12 repelling beads joined by 12 springs

Classical beads a to l move in a plane. Each of the springs ab, bc, cd, ce, cf, ef, ej, el, fg, fi, gh, jk has the energy r²/2, and each of the 66 pairs of beads adds 1/r, r being their distance. Springs can cross. Enclose the lowest energy E₀.

Bounds are rounded outwards (lower ones down, upper ones up), the best c down, and energies in other dimensions up. Unless stated otherwise, gaps come from the printed bounds, and shares of the gap are rounded so that they add up.

For any w > 0, 1/r ≥ m(w) − wr²/2 with m = (3/2)w^(1/3), and equality at w = 1/r³. Giving each pair a weight w leaves Σ m(w) plus a quadratic form in the positions, with the matrix Ω = L − L(w), where L is the springs' graph Laplacian and L(w) that of the weights. So Ω ⪰ 0 proves E₀ ≥ Σ m(w).

Equal weights. The degrees are 1, 2, 4, 1, 4, 4, 2, 1, 1, 2, 1, 1, and det(λ − L) = λ(λ − 2)(λ² − 4λ + 2)(λ⁴ − 9λ³ + 22λ² − 16λ + 3)². Its lowest nonzero root, 0.2896, must cover the eigenvalue 12w of L(w), so w = 0.02413 (rounded down) and E₀ ≥ 28.60.

Paths. There are 12, 18, 21, 12, 3 pairs at graph distances D = 1, 2, 3, 4, 5. Try w = c/D³. By Cauchy–Schwarz a pair's r² is at most D times the sum of r² along a shortest path, so it loads each spring there by c/D², shared equally among such paths. The loads, divided by c, are
bc ej fg: 1 + 4/4 + 7/9 + 6/16 + 2/25 = 3.2328
ce cf ef: 1 + 4/4 + 6/9 + 4/16 + 1/25 = 2.9567
cd el fi: 1 + 3/4 + 5/9 + 2/16 = 2.4306
ab gh jk: 1 + 1/4 + 3/9 + 4/16 + 2/25 = 1.9133
Loads up to 1 keep Ω ⪰ 0, so c ≈ 0.3093. The unrounded c gives m ≈ 1.0145, 0.5072, 0.3382, 0.2536, 0.2029 and E₀ ≥ 32.05. Testing Ω directly allows c = 0.3991, for 34.89.

Free weights. E is convex in the Gram matrix of the beads, so its minimum in 11 dimensions is easy to find, and its unrounded distances give the best w, here rounded down.
pairs | D | r | w | m | r in 2D
ab gh jk | 1 | 1.215 | 0.557 | 1.2342 | 1.22
bc ej fg | 1 | 1.613 | 0.238 | 0.9296 | 1.64
cd el fi | 1 | 1.325 | 0.43 | 1.1322 | 1.29
ce cf ef | 1 | 1.510 | 0.29 | 0.9929 | 1.53
ac ek fh | 2 | 2.827 | 0.0442 | 0.5304 | 2.86
bd gi jl | 2 | 1.982 | 0.128 | 0.7560 | 1.76
be bf cg cj eg fj | 2 | 2.905 | 0.0407 | 0.5160 | 2.79–3.18
ci cl de df ei fl | 2 | 2.486 | 0.065 | 0.6031 | 2.23–2.79
ad hi kl | 3 | 2.977 | 0.0379 | 0.5039 | 2.74
ae af ch ck eh fk | 3 | 4.072 | 0.0148 | 0.3683 | 3.94–4.39
bg bj gj | 3 | 4.094 | 0.0145 | 0.3658 | 4.27
bi bl dg dj gl ij | 3 | 3.621 | 0.021 | 0.4138 | 2.74–4.43
di dl il | 3 | 3.336 | 0.0269 | 0.4494 | 3.47
ag aj bh bk gk hj | 4 | 5.153 | 0.0073 | 0.2910 | 5.31–5.41
ai al dh dk hl ik | 4 | 4.677 | 0.00977 | 0.3207 | 3.64–5.65
ah ak hk | 5 | 6.133 | 0.00433 | 0.2445 | 6.38
Ω has the diagonal 0.289, 0.91, 2.467, 0.159, 2.467, 2.467, 0.91, 0.289, 0.159, 0.91, 0.289, 0.159, and exact elimination finds only the positive pivots 0.289, 0.230, 0.363, 0.002, 1.68, 0.343, 0.367, 0.0009, 0.001, 0.02, 0.0005. So E₀ ≥ 36.49. Weights of 14 digits (0.01 s) give 36.51, and with the best of 150 descents in 2D,
36.51 ≤ E₀ ≤ 36.88.

Relative to the upper bound, the gap is 22% with equal weights, 13% with paths, 5.4% with the best c and 1.0% with free weights. The relaxed optimum spans 5 dimensions (numerically), with Σx² = 30.9, 30.9, 3.04, 3.04, 2.19 along its principal axes. The trial has Σx² = 36.6, 36.6. Of the gap, from unrounded values, 1.6% is the quadratic form Ω, and the tangents lose 98.4%, led by the rows of bi (39.2%), ai (25.6%) and ci (12.7%). The best energies found in 1D (59.17) and in 3D (36.55) obey the same bound.